# A lower bound from sets of anticommuting Pauli strings: the π electrons of the cation [SH+]=CCl with its H4–S–C–Cl dihedral at 0°

The cation CH₂ClS⁺ (SMILES [SH+]=CCl), with its H4–S–C–Cl dihedral at 0°. Bond lengths in Å: S–C 1.66. We keep 4 electrons in 3 atom-centred combinations of RHF/def2-SVP orbitals, and freeze the other 36. They are 1 = p(S), 2 = p(C), 3 = p(Cl). Only the Coulomb integrals (pp|qq) are kept, and the mean field of the others is included in h.

H = Σ h_pq E_pq + ½ Σ (pq|rs) (E_pq E_rs − δ_qr E_ps), where E_pq = a†_p↑ a_q↑ + a†_p↓ a_q↓. It is defined by these rounded integrals, in units of 10 millihartree, with h_pq = h_qp and (pq|rs) = (qp|rs) = (rs|pq). Any others are zero.
h11 = −145, h22 = −153, h33 = −163, h12 = −10, h13 = 1, h23 = −10
(11|11) = 49, (11|22) = 29, (11|33) = 17, (22|22) = 63, (22|33) = 29, (33|33) = 55

Proved bounds are rounded outwards, and the gaps between them come from the printed numbers. Means, estimates and other approximate numbers below are rounded one at a time, so a list of them can miss its exact total in the last digit, and one that shows as zero may just be small. The bounds and gains that are used to compare choices come from unrounded coefficients, so a proof with rounded ones can differ from them. Choices that are combined are tuned again together, so their gains do not simply add.

The aim is to bound the lowest energy E with two up and two down electrons from below, mainly by using which terms of H anticommute.

## Pauli strings

Give each spin orbital a qubit, and write a string as its 3 up qubits, a dot and its 3 down qubits. The Jordan–Wigner mapping turns an occupation into (1 − Z)/2, and a hop a†_p a_q + a†_q a_p into (XZ…ZX + YZ…ZY)/2, running from p to q. With fixed numbers of up and down electrons, exchanging X and Y in a half that has an even number of each, as all of ours do, leaves a string's mean unchanged, and so does exchanging the two halves, in a ground state that is even or odd under reversing all spins. So we may add up the coefficients of such equivalent strings, and later use whichever of them is convenient. Then E is the mean, in that ground state, of
−344.25 + 74.5 ZII·III + 63.5 IZI·III + 89.5 IIZ·III + 14.5 ZZI·III + 8.5 ZIZ·III + 12.25 ZII·ZII + 14.5 ZII·IZI + 8.5 ZII·IIZ + 14.5 IZZ·III + 15.75 IZI·IZI + 14.5 IZI·IIZ + 13.75 IIZ·IIZ − 20 XXI·III + 2 XZX·III − 20 IXX·III

Each string P has P² = 1, so 1 ± P = (1 ± P)²/2 is a square. Bounding every string by itself gives E ≥ −344.25 − 386.25 = −730.5.

## A trial state

H is small enough to diagonalize numerically, so we use the ground state and its energy to choose a short trial state, allowing up to nine configurations and 36 determinants in all. For an upper bound, mix these configurations, where |↑↓2⟩ means a†_1↑ a†_2↓ a†_3↑ a†_3↓ acting on the vacuum, and so on:
φ1 = |↑↓2⟩ − |↓↑2⟩
φ2 = |202⟩
φ3 = |2↑↓⟩ − |2↓↑⟩
φ4 = |↑2↓⟩ − |↓2↑⟩
φ5 = |022⟩
φ6 = |220⟩
The determinant |↑↓2⟩ has the energy −145 − 153 − 2·163 + 55 + 29 + 2·17 + 2·29 = −448. By the Slater–Condon rules, the lower triangle of ⟨φi|H + 448|φj⟩ is
φ1: 0
φ2: −20, 4
φ3: −2, −20, 24
φ4: 20, 0, 20, 60
φ5: −20, 0, 0, 2, 50
φ6: 0, 0, −20, 2, 0, 80
Take ψ = 15 φ1 + 20 φ2 + 9 φ3 − 5 φ4 + 4 φ5 + 2 φ6. Then ⟨ψ|H + 448|ψ⟩ = −21616 and ⟨ψ|ψ⟩ = 1082, so E ≤ −448 − 21616/1082 ≤ −467.97.

## Using the numbers of electrons

A term c P wastes |c| + c ⟨P⟩, which we work out, like the later slacks and sums of squares, from unrounded means. In ψ, the strings with only Z waste about 246.2, and the others waste 16.3. But the numbers of electrons are fixed, so
M↑ = 1 + ZII·III + IZI·III + IIZ·III
is zero. So we can add ½ (M B + B M) for any B, which is the product M B without the pairs of strings that anticommute. Each string in B adds its coefficient to all its products with a single Z, so it can reduce several of them at once. We can also subtract a product (1 ± P)(1 ± P′) of commuting strings, which is a square, and wastes little if one factor nearly vanishes in ψ. We let B have a constant, each single Z and each hop with a nonzero (pq|rr), and allow every product in which P and P′ are single Z, or are ZZ that share a Z. We expect good multiples to cancel the strings whose signs are wrong for ψ, and to leave large ones with the right sign, as the next step will need those. To find the multiples, we don't use ψ, but look ahead, and tune them for a high bound together with sets of anticommuting strings of any size, with a small penalty on the products. We keep those multiples throughout, though others may suit single strings or pairs better. With multiples that were tuned numerically, together with anticommuting sets, adding
M↑ (−51.5 − 2.75 ZII·III − 6.5 IZI·III − 8 IIZ·III − 4.25 III·ZII − 10.25 III·IZI − 4.25 III·IIZ)
and subtracting
8(1 + ZII·III)(1 + III·ZII) + 1.25(1 − IZI·III)(1 − III·IZI) + 9.5(1 + IIZ·III)(1 + III·IIZ)
leaves the constant −431.75 and these strings.

| string | coefficient | mean in ψ |
| --- | --- | --- |
| IZI·III | −2.25 | 0.30 |
| IIZ·III | 6.75 | −0.80 |
| ZZI·III | 5.25 | −0.80 |
| ZIZ·III | −2.25 | 0.30 |
| IZI·IZI | 4.25 | −0.13 |
| XXI·III | −20 | 0.75 |
| XZX·III | 2 | −0.30 |
| IXX·III | −20 | 0.50 |

The products waste about 0.9. Now the strings with only Z waste about 9.3 and the others 16.3, and bounding each by itself gives E ≥ −431.75 − 62.75 = −494.5.

## Pairs of anticommuting strings

Two strings anticommute when the number of places at which they have different letters, neither of them I, is odd. If all the strings in A = Σ c P anticommute with each other, their cross terms cancel and A² = Σ c². So for any r ≥ √(Σ c²), r + A ≥ (r + A)²/2r ≥ 0, and the whole set costs r in place of Σ |c|. We take r to be that root, rounded up. A small term x that joins a large term z then adds only about x²/2z. So we expect a string whose mean is small to do best with a partner that is large and already has the right sign. A large string can be divided among several sets, and it is best divided in proportion to the sizes of its partners.

Searching numerically through the 13 inequivalent pairs for the best bound, and then dropping any that add little, gives these.

| set | r | slack in ψ |
| --- | --- | --- |
| −2.25 IZI·III − 2.3 XXI·III | 3.22 | 0.81 |
| −2.25 ZIZ·III − 2.3 XXI·III | 3.22 | 0.81 |
| 4.25 IZI·IZI − 4.4 XXI·III | 6.12 | 2.27 |
| −2.1 XXI·III + 2 XZX·III | 2.9 | 0.72 |
| 6.75 IIZ·III − 6.5 IXX·III | 9.38 | 0.72 |
| 5.25 ZZI·III − 5 IXX·III | 7.25 | 0.54 |
| −8.9 XXI·III − 8.5 IYY·III | 12.31 | 1.36 |

Hence E ≥ −431.75 − 3.22 − 3.22 − 6.12 − 2.9 − 9.38 − 7.25 − 12.31 = −476.15.

## Larger sets

The same square shows that the means of anticommuting strings obey the uncertainty relation Σ ⟨P⟩² ≤ 1. The bound above, with its best shares, would be reached if each string had the mean −c/r of its set, or ±1 outside any set. A larger set can help only if those means break the relation. Repeat the numerical search, with sets of any size. Its result includes five larger sets. The table has the three with the largest r, and for comparison two random sets, cut to their three largest strings. The last column is what each would add alone to the pairs' bound (computed, not proved).

| source | strings | means that reach the bound | their sum of squares | the same sum in ψ | gain |
| --- | --- | --- | --- | --- | --- |
| the search | IZI·IZI, XXI·III, IYY·III | −0.69, 0.72, 0.69 | 1.48 | 0.83 | 2.3 |
| the search | IIZ·III, XZX·III, IXX·III | −0.72, −0.69, 0.69 | 1.48 | 0.98 | 1.1 |
| the search | IZI·III, XXI·III, IYY·III | 0.69, 0.72, 0.69 | 1.48 | 0.91 | 1.4 |
| random | ZZI·III, XZX·III, IXX·III | −0.72, −0.69, 0.69 | 1.48 | 0.98 | 1.1 |
| random | ZIZ·III, XXI·III, IYY·III | 0.69, 0.72, 0.69 | 1.48 | 0.91 | 1.4 |

In full, that search gives these sets.

| set | r | slack in ψ |
| --- | --- | --- |
| 6.75 IIZ·III + 1.1 XZX·III − 4 IXX·III | 7.93 | 0.20 |
| 5.25 ZZI·III + 0.9 XZX·III − 3.1 IXX·III | 6.17 | 0.15 |
| −2.25 IZI·III − 5.1 XXI·III − 3.3 IYY·III | 6.48 | 0.31 |
| −2.25 ZIZ·III − 5.1 XXI·III − 3.3 IYY·III | 6.48 | 0.31 |
| 4.25 IZI·IZI − 9.8 XXI·III − 6.3 IYY·III | 12.41 | 1.34 |

Hence E ≥ −431.75 − 7.93 − 6.17 − 6.48 − 6.48 − 12.41 = −471.22.

## Result

So −471.22 ≤ E ≤ −467.97 is proved for this Hamiltonian. The window is 3.25 wide (about 33 millihartree). Diagonalizing in floating point gives E ≈ −467.99, which isn't part of the proof.

# The same method for one C–Cl π bond and one lone pair of the cation [SH+]=CCl with its H4–S–C–Cl dihedral at 80°

The cation CH₂ClS⁺ (SMILES [SH+]=CCl), turned about its S–C bond so that the dihedral H4–S–C–Cl is 80° (from 0°). Bond lengths in Å: C–Cl 1.65. We keep 4 electrons in 3 atom-centred combinations of RHF/def2-SVP orbitals, and freeze the other 36. They are 1 = p(S), 2 = p(C), 3 = p(Cl). Only the Coulomb integrals (pp|qq) are kept, and the mean field of the others is included in h.

H = Σ h_pq E_pq + ½ Σ (pq|rs) (E_pq E_rs − δ_qr E_ps), where E_pq = a†_p↑ a_q↑ + a†_p↓ a_q↓. It is defined by these rounded integrals, in units of 10 millihartree, with h_pq = h_qp and (pq|rs) = (qp|rs) = (rs|pq). Any others are zero.
h11 = −150, h22 = −144, h33 = −159, h12 = −2, h23 = −10
(11|11) = 47, (11|22) = 29, (11|33) = 18, (22|22) = 60, (22|33) = 28, (33|33) = 54

The aim is to bound the lowest energy E with two up and two down electrons from below, mainly by using which terms of H anticommute.

## Pauli strings

Give each spin orbital a qubit, and write a string as its 3 up qubits, a dot and its 3 down qubits. With fixed numbers of up and down electrons, exchanging X and Y in a half that has an even number of each, as all of ours do, leaves a string's mean unchanged, and so does exchanging the two halves, in a ground state that is even or odd under reversing all spins. So we may add up the coefficients of such equivalent strings, and later use whichever of them is convenient. Then E is the mean, in that ground state, of
−337.75 + 79.5 ZII·III + 57 IZI·III + 86 IIZ·III + 14.5 ZZI·III + 9 ZIZ·III + 11.75 ZII·ZII + 14.5 ZII·IZI + 9 ZII·IIZ + 14 IZZ·III + 15 IZI·IZI + 14 IZI·IIZ + 13.5 IIZ·IIZ − 4 XXI·III − 20 IXX·III

Bounding every string by itself gives E ≥ −337.75 − 361.75 = −699.5.

## A trial state

H is small enough to diagonalize numerically, so we use the ground state and its energy to choose a short trial state, allowing up to nine configurations and 36 determinants in all. For an upper bound, mix these configurations, where |2↑↓⟩ means a†_1↑ a†_1↓ a†_2↑ a†_3↓ acting on the vacuum, and so on:
φ1 = |202⟩
φ2 = |2↑↓⟩ − |2↓↑⟩
φ3 = |220⟩
φ4 = |↑↓2⟩ − |↓↑2⟩
The determinant |202⟩ has the energy −2·150 − 2·159 + 47 + 54 + 4·18 = −445. By the Slater–Condon rules, the lower triangle of ⟨φi|H + 445|φj⟩ is
φ1: 0
φ2: −20, 22
φ3: 0, −20, 80
φ4: −4, 0, 0, 16
Take ψ = 10 φ1 + 5 φ2 + φ3 + φ4. Then ⟨ψ|H + 445|ψ⟩ = −1634 and ⟨ψ|ψ⟩ = 153, so E ≤ −445 − 1634/153 ≤ −455.67.

## Using the numbers of electrons

A term c P wastes |c| + c ⟨P⟩, which we work out, like the later slacks and sums of squares, from unrounded means. In ψ, the strings with only Z waste about 234.7, and the others waste 9.1. But the numbers of electrons are fixed, so
M↑ = 1 + ZII·III + IZI·III + IIZ·III
is zero. So we can add ½ (M B + B M) for any B, which is the product M B without the pairs of strings that anticommute. With multiples that were tuned numerically, together with anticommuting sets, adding
M↑ (−54.75 − 6 ZII·III − 7 IZI·III − 7 IIZ·III − 4.75 III·ZII − 9.75 III·IZI − 4.25 III·IIZ)
and subtracting
7(1 + ZII·III)(1 + III·ZII) + 5.25(1 − IZI·III)(1 − III·IZI) + 9.25(1 + IIZ·III)(1 + III·IIZ)
leaves the constant −434 and these strings.

| string | coefficient | mean in ψ |
| --- | --- | --- |
| IZI·III | −4 | 0.65 |
| IIZ·III | 1.5 | −0.66 |
| ZZI·III | 1.5 | −0.66 |
| ZIZ·III | −4 | 0.65 |
| XXI·III | −4 | 0.13 |
| IXX·III | −20 | 0.72 |

The products waste about 0.4. Now the strings with only Z waste about 3.8 and the others 9.1, and bounding each by itself gives E ≥ −434 − 35 = −469.

## Pairs of anticommuting strings

Searching numerically through the seven inequivalent pairs for the best bound, and then dropping any that add little, gives these.

| set | r | slack in ψ |
| --- | --- | --- |
| 1.5 IIZ·III − 2 IXX·III | 2.5 | 0.07 |
| 1.5 ZZI·III − 2 IXX·III | 2.5 | 0.07 |
| −4 IZI·III − 5.3 IYY·III | 6.65 | 0.25 |
| −4 ZIZ·III − 5.3 IYY·III | 6.65 | 0.25 |
| −4 XXI·III − 5.4 IYY·III | 6.73 | 2.32 |

Hence E ≥ −434 − 2.5 − 2.5 − 6.65 − 6.65 − 6.73 = −459.03.

## Larger sets

Repeat the numerical search, with sets of any size. Its result includes two larger sets. The table has those. The last column is what each would add alone to the pairs' bound (computed, not proved).

| source | strings | means that reach the bound | their sum of squares | the same sum in ψ | gain |
| --- | --- | --- | --- | --- | --- |
| the search | IZI·III, XXI·III, IYY·III | 0.60, 0.60, 0.80 | 1.36 | 0.95 | 1.3 |
| the search | ZIZ·III, XXI·III, IYY·III | 0.60, 0.60, 0.80 | 1.36 | 0.95 | 1.3 |

In full, that search gives these sets.

| set | r | slack in ψ |
| --- | --- | --- |
| 1.5 IIZ·III − 2.5 IXX·III | 2.92 | 0.13 |
| 1.5 ZZI·III − 2.5 IXX·III | 2.92 | 0.13 |
| −4 IZI·III − 2 XXI·III − 7.5 IYY·III | 8.74 | 0.50 |
| −4 ZIZ·III − 2 XXI·III − 7.5 IYY·III | 8.74 | 0.50 |

Hence E ≥ −434 − 2.92 − 2.92 − 8.74 − 8.74 = −457.32.

## Result

So −457.32 ≤ E ≤ −455.67 is proved for this Hamiltonian. The window is 1.65 wide (about 17 millihartree). Diagonalizing in floating point gives E ≈ −455.82, which isn't part of the proof.

# The same method for 6 electrons in 5 orbitals of the molecule B1=CO1

The molecule CHBO (SMILES B1=CO1). Bond lengths in Å: C–O 1.31. We keep 6 electrons in 5 atom-centred combinations of RHF/cc-pVDZ orbitals, and freeze the other 14. They are 1 = sp(O), 2 = p(C), 3 = p(O), 4 = sp(B), 5 = p(B). Only the Coulomb integrals (pp|qq) and the larger exchange integrals (pq|pq) are kept, and the mean field of the others is included in h. Off-diagonal elements of h that are smaller than 20 millihartree are dropped.

H = Σ h_pq E_pq + ½ Σ (pq|rs) (E_pq E_rs − δ_qr E_ps), where E_pq = a†_p↑ a_q↑ + a†_p↓ a_q↓. It is defined by these rounded integrals, in units of 10 millihartree, with h_pq = h_qp and (pq|rs) = (qp|rs) = (rs|pq). Any others are zero.
h11 = −344, h22 = −187, h33 = −315, h44 = −183, h55 = −184, h23 = −14, h24 = −2, h25 = −11, h34 = −2, h35 = −10
(11|11) = 90, (11|22) = 32, (11|33) = 74, (11|44) = 24, (11|55) = 28, (22|22) = 65, (22|33) = 36, (22|44) = 25, (22|55) = 29, (33|33) = 82, (33|44) = 26, (33|55) = 32, (44|44) = 49, (44|55) = 45, (55|55) = 51
(13|13) = 10, (45|45) = 8

The aim is to bound the lowest energy E with three up and three down electrons from below, mainly by using which terms of H anticommute.

## Pauli strings

Give each spin orbital a qubit, and write a string as its 5 up qubits, a dot and its 5 down qubits. With fixed numbers of up and down electrons, exchanging X and Y in a half that has an even number of each, as all of ours do, leaves a string's mean unchanged, and so does exchanging the two halves, in a ground state that is even or odd under reversing all spins. So we may add up the coefficients of such equivalent strings, and later use whichever of them is convenient. Then E is the mean, in that ground state, of
−786.75 + 146 ZIIII·IIIII + 32.5 IZIII·IIIII + 111 IIZII·IIIII + 42.5 IIIZI·IIIII + 28.5 IIIIZ·IIIII + 16 ZZIII·IIIII + 32 ZIZII·IIIII + 12 ZIIZI·IIIII + 14 ZIIIZ·IIIII + 22.5 ZIIII·ZIIII + 16 ZIIII·IZIII + 37 ZIIII·IIZII + 12 ZIIII·IIIZI + 14 ZIIII·IIIIZ + 18 IZZII·IIIII + 12.5 IZIZI·IIIII + 14.5 IZIIZ·IIIII + 16.25 IZIII·IZIII + 18 IZIII·IIZII + 12.5 IZIII·IIIZI + 14.5 IZIII·IIIIZ + 13 IIZZI·IIIII + 16 IIZIZ·IIIII + 20.5 IIZII·IIZII + 13 IIZII·IIIZI + 16 IIZII·IIIIZ + 18.5 IIIZZ·IIIII + 12.25 IIIZI·IIIZI + 22.5 IIIZI·IIIIZ + 12.75 IIIIZ·IIIIZ − 28 IXXII·IIIII − 4 IXZXI·IIIII − 22 IXZZX·IIIII − 4 IIXXI·IIIII − 20 IIXZX·IIIII + 10 XZXII·XZXII + 8 IIIXX·IIIXX

Bounding every string by itself gives E ≥ −786.75 − 882.75 = −1669.5.

## A trial state

H is small enough to diagonalize numerically, so we use the ground state and its energy to choose a short trial state, allowing up to nine configurations and 36 determinants in all. For an upper bound, mix these configurations, where |2↑↓20⟩ means a†_1↑ a†_1↓ a†_2↑ a†_3↓ a†_4↑ a†_4↓ acting on the vacuum, and so on:
φ1 = |20220⟩
φ2 = |2↑↓20⟩ − |2↓↑20⟩
φ3 = |20↑2↓⟩ − |20↓2↑⟩
φ4 = |22020⟩
φ5 = |2↑02↓⟩ − |2↓02↑⟩
φ6 = |20202⟩
φ7 = |2↑↓02⟩ − |2↓↑02⟩
φ8 = |20022⟩
φ9 = |22002⟩
The determinant |20220⟩ has the energy −2·344 − 2·315 − 2·183 + 90 + 82 + 49 + 4·74 + 4·24 + 4·26 − 2·10 = −987. By the Slater–Condon rules, the lower triangle of ⟨φi|H + 987|φj⟩ is
φ1: 0
φ2: −28, 12
φ3: −20, −22, 58
φ4: 0, −28, 0, 87
φ5: 0, −20, −28, −22, 156
φ6: 8, 0, 0, 0, 0, 40
φ7: 0, 16, 0, 0, 0, −28, 84
φ8: 0, 0, −20, 0, −22, 0, 0, 127
φ9: 0, 0, 0, 8, 0, 0, −28, 0, 119
Take ψ = 50 φ1 + 34 φ2 + 18 φ3 + 10 φ4 + 7 φ5 − 8 φ6 − 6 φ7 + 3 φ8 − 2 φ9. Then ⟨ψ|H + 987|ψ⟩ = −160305 and ⟨ψ|ψ⟩ = 5807, so E ≤ −987 − 160305/5807 ≤ −1014.60.

## Using the numbers of electrons

A term c P wastes |c| + c ⟨P⟩, which we work out, like the later slacks and sums of squares, from unrounded means. In ψ, the strings with only Z waste about 596.2, and the others waste 58.7. But the numbers of electrons are fixed, so
M↑ = 1 + ZIIII·IIIII + IZIII·IIIII + IIZII·IIIII + IIIZI·IIIII + IIIIZ·IIIII
is zero. So we can add ½ (M B + B M) for any B, which is the product M B without the pairs of strings that anticommute. With multiples that were tuned numerically, together with anticommuting sets, adding
M↑ (−30.5 − 9.75 ZIIII·IIIII − 6.25 IZIII·IIIII − 11.25 IIZII·IIIII − 1.75 IIIZI·IIIII − 4.25 IIIIZ·IIIII − 7.25 IIIII·ZIIII − 7.75 IIIII·IZIII − 10.25 IIIII·IIZII − 4.75 IIIII·IIIZI − 8.75 IIIII·IIIIZ)
and subtracting
11.25(1 + ZIIII·IIIII)(1 + IIZII·IIIII) + 0.5(1 + ZIIII·IIIII)(1 + IIIZI·IIIII) + 15.25(1 + ZIIII·IIIII)(1 + IIIII·ZIIII) + 19.5(1 + ZIIII·IIIII)(1 + IIIII·IIZII) + 2(1 + ZIIII·IIIII)(1 − IIIII·IIIIZ) + 5.75(1 − IZIII·IIIII)(1 − IIIII·IZIII) + 10.25(1 + IIZII·IIIII)(1 + IIIII·IIZII) + 3(1 + IIZII·IIIII)(1 − IIIII·IIIIZ) + 2.5(1 + IIIZI·IIIII)(1 + IIIII·IIIZI) + 0.5(1 + IZZII·IIIII)(1 + IZIIZ·IIIII) + 3.25(1 + IZIZI·IIIII)(1 + IZIIZ·IIIII) + 5(1 + IIIZZ·IIIII)(1 + IIIZI·IIIZI) + 4(1 + IIIZZ·IIIII)(1 + IIIZI·IIIIZ)
leaves the constant −933.25 and these strings.

| string | coefficient | mean in ψ |
| --- | --- | --- |
| ZIIII·IIIII | 34.75 | −1.00 |
| IZIII·IIIII | −0.5 | 0.54 |
| IIZII·IIIII | 4.75 | −0.41 |
| IIIIZ·IIIII | −10 | 0.82 |
| ZIZII·IIIII | −0.25 | 0.41 |
| ZIIII·IZIII | 1 | −0.54 |
| IZIZI·IIIII | 1.25 | −0.52 |
| IZIIZ·IIIII | 0.25 | 0.38 |
| IZIII·IZIII | 2.75 | 0.15 |
| IZIII·IIIIZ | −2 | 0.42 |
| IIZII·IIIZI | −2 | 0.38 |
| IIIZZ·IIIII | 0.25 | −0.87 |
| IXXII·IIIII | −28 | 0.77 |
| IXZXI·IIIII | −4 | 0.00 |
| IXZZX·IIIII | −22 | 0.24 |
| IIXXI·IIIII | −4 | 0.00 |
| IIXZX·IIIII | −20 | 0.41 |
| XZXII·XZXII | 10 | 0.00 |
| IIIXX·IIIXX | 8 | −0.29 |

The products waste about 3.7. Now the strings with only Z waste about 12.0 and the others 58.7, and bounding each by itself gives E ≥ −933.25 − 155.75 = −1089.

## Pairs of anticommuting strings

Searching numerically through the 59 inequivalent pairs for the best bound, and then dropping any that add little, gives these.

| set | r | slack in ψ |
| --- | --- | --- |
| 2.75 IZIII·IZIII − 2.7 IXZZX·IIIII | 3.86 | 3.61 |
| −2 IZIII·IIIIZ − 2 IXZZX·IIIII | 2.83 | 1.51 |
| −17.6 IXXII·IIIII − 17.3 IXZZX·IIIII | 24.68 | 7.00 |
| −5.1 IIIIZ·IIIII − 5.1 IIXZX·IIIII | 7.22 | 0.94 |
| 4.75 IIZII·IIIII − 4.7 IIYZY·IIIII | 6.69 | 2.84 |
| −10.4 IXXII·IIIII − 10.2 IIYZY·IIIII | 14.57 | 2.41 |
| −4 IIIII·IXZXI − 4 IIIII·IIXXI | 5.66 | 5.66 |
| 34.75 ZIIII·IIIII + 10 XZXII·XZXII | 36.17 | 1.42 |
| −4.9 IIIIZ·IIIII + 4.8 IIIXX·IIIXX | 6.86 | 1.47 |
| 1.25 IZIZI·IIIII + 1.2 IIIXX·IIIXX | 1.74 | 0.75 |
| −2 IIZII·IIIZI + 2 IIIYY·IIIXX | 2.83 | 1.49 |

That leaves, outside any set,
−0.5 IZIII·IIIII − 0.25 ZIZII·IIIII + ZIIII·IZIII + 0.25 IZIIZ·IIIII + 0.25 IIIZZ·IIIII
whose sizes add up to 2.25, with a slack of about 1.22 in ψ.
Hence E ≥ −933.25 − 3.86 − 2.83 − 24.68 − 7.22 − 6.69 − 14.57 − 5.66 − 36.17 − 6.86 − 1.74 − 2.83 − 2.25 = −1048.61.

## Larger sets

Repeat the numerical search, with sets of any size. Its result includes seven larger sets. The table has the three with the largest r, and for comparison four random sets, cut to their three largest strings. The last column is what each would add alone to the pairs' bound (computed, not proved).

| source | strings | means that reach the bound | their sum of squares | the same sum in ψ | gain |
| --- | --- | --- | --- | --- | --- |
| the search | IIIIZ·IIIII, IXZZX·IIIII, IIXZX·IIIII, IIIXX·IIIXX | 0.71, 0.70, 0.70, −0.70 | 1.99 | 0.98 | 5.7 |
| the search | IIZII·IIIII, IXXII·IIIII, IIYYI·IIIII, IIYZY·IIIII, XZXII·XZXII | −0.71, 0.71, 0.71, 0.70, −0.28 | 2.08 | 0.92 | 4.6 |
| the search | IZIII·IZIII, IXXII·IIIII, IXZXI·IIIII, IXZZX·IIIII | −0.71, 0.71, 0.71, 0.70 | 2.01 | 0.67 | 3.2 |
| random | IZIZI·IIIII, IXZZX·IIIII, IIIXX·IIIXX | −0.71, 0.70, −0.70 | 1.49 | 0.41 | 0.6 |
| random | IZIIZ·IIIII, IXXII·IIIII, IXZXI·IIIII | −1.00, 0.71, 0.71 | 2.01 | 0.74 | 0.2 |
| random | IZIIZ·IIIII, IXZXI·IIIII, IIIYY·IIIXX | −1.00, 0.71, −0.70 | 1.99 | 0.23 | 0.2 |
| random | IIIZZ·IIIII, IXZZX·IIIII, IIXZX·IIIII | −1.00, 0.70, 0.70 | 1.99 | 0.98 | 0.2 |

In full, that search gives these sets.

| set | r | slack in ψ |
| --- | --- | --- |
| 1.25 IZIZI·IIIII − 2.2 IXXII·IIIII − 1.7 IXZZX·IIIII | 3.05 | 0.31 |
| 2.75 IZIII·IZIII − 5.9 IXXII·IIIII − 1.9 IXZXI·IIIII − 4.5 IXZZX·IIIII | 8.14 | 2.93 |
| −2 IZIII·IIIIZ − 4.3 IXXII·IIIII − 1.4 IXZXI·IIIII − 3.3 IXZZX·IIIII | 5.95 | 1.02 |
| ZIIII·IZIII − 2.1 IIIII·IXXII − 0.7 IIIII·IXZXI − 1.6 IIIII·IXZZX | 2.91 | 0.38 |
| 34.75 ZIIII·IIIII + 6.6 XZXII·XZXII | 35.38 | 0.63 |
| 4.75 IIZII·IIIII − 9.5 IXXII·IIIII − 2.8 IIYYI·IIIII − 6.9 IIYZY·IIIII + 2.4 XZXII·XZXII | 13.2 | 1.16 |
| −2 IIZII·IIIZI − 4 IXXII·IIIII − 1.2 IIYYI·IIIII − 2.9 IIYZY·IIIII + XZXII·XZXII | 5.56 | 0.53 |
| −10 IIIIZ·IIIII − 10.9 IXZZX·IIIII − 10.2 IIXZX·IIIII + 8 IIIXX·IIIXX | 19.67 | 2.36 |

That leaves, outside any set,
−0.5 IZIII·IIIII − 0.25 ZIZII·IIIII + 0.25 IZIIZ·IIIII + 0.25 IIIZZ·IIIII
whose sizes add up to 1.25, with a slack of about 0.76 in ψ.
Hence E ≥ −933.25 − 3.05 − 8.14 − 5.95 − 2.91 − 35.38 − 13.2 − 5.56 − 19.67 − 1.25 = −1028.36.

## Result

So −1028.36 ≤ E ≤ −1014.60 is proved for this Hamiltonian. The window is 13.76 wide (about 138 millihartree). Diagonalizing in floating point gives E ≈ −1014.75, which isn't part of the proof.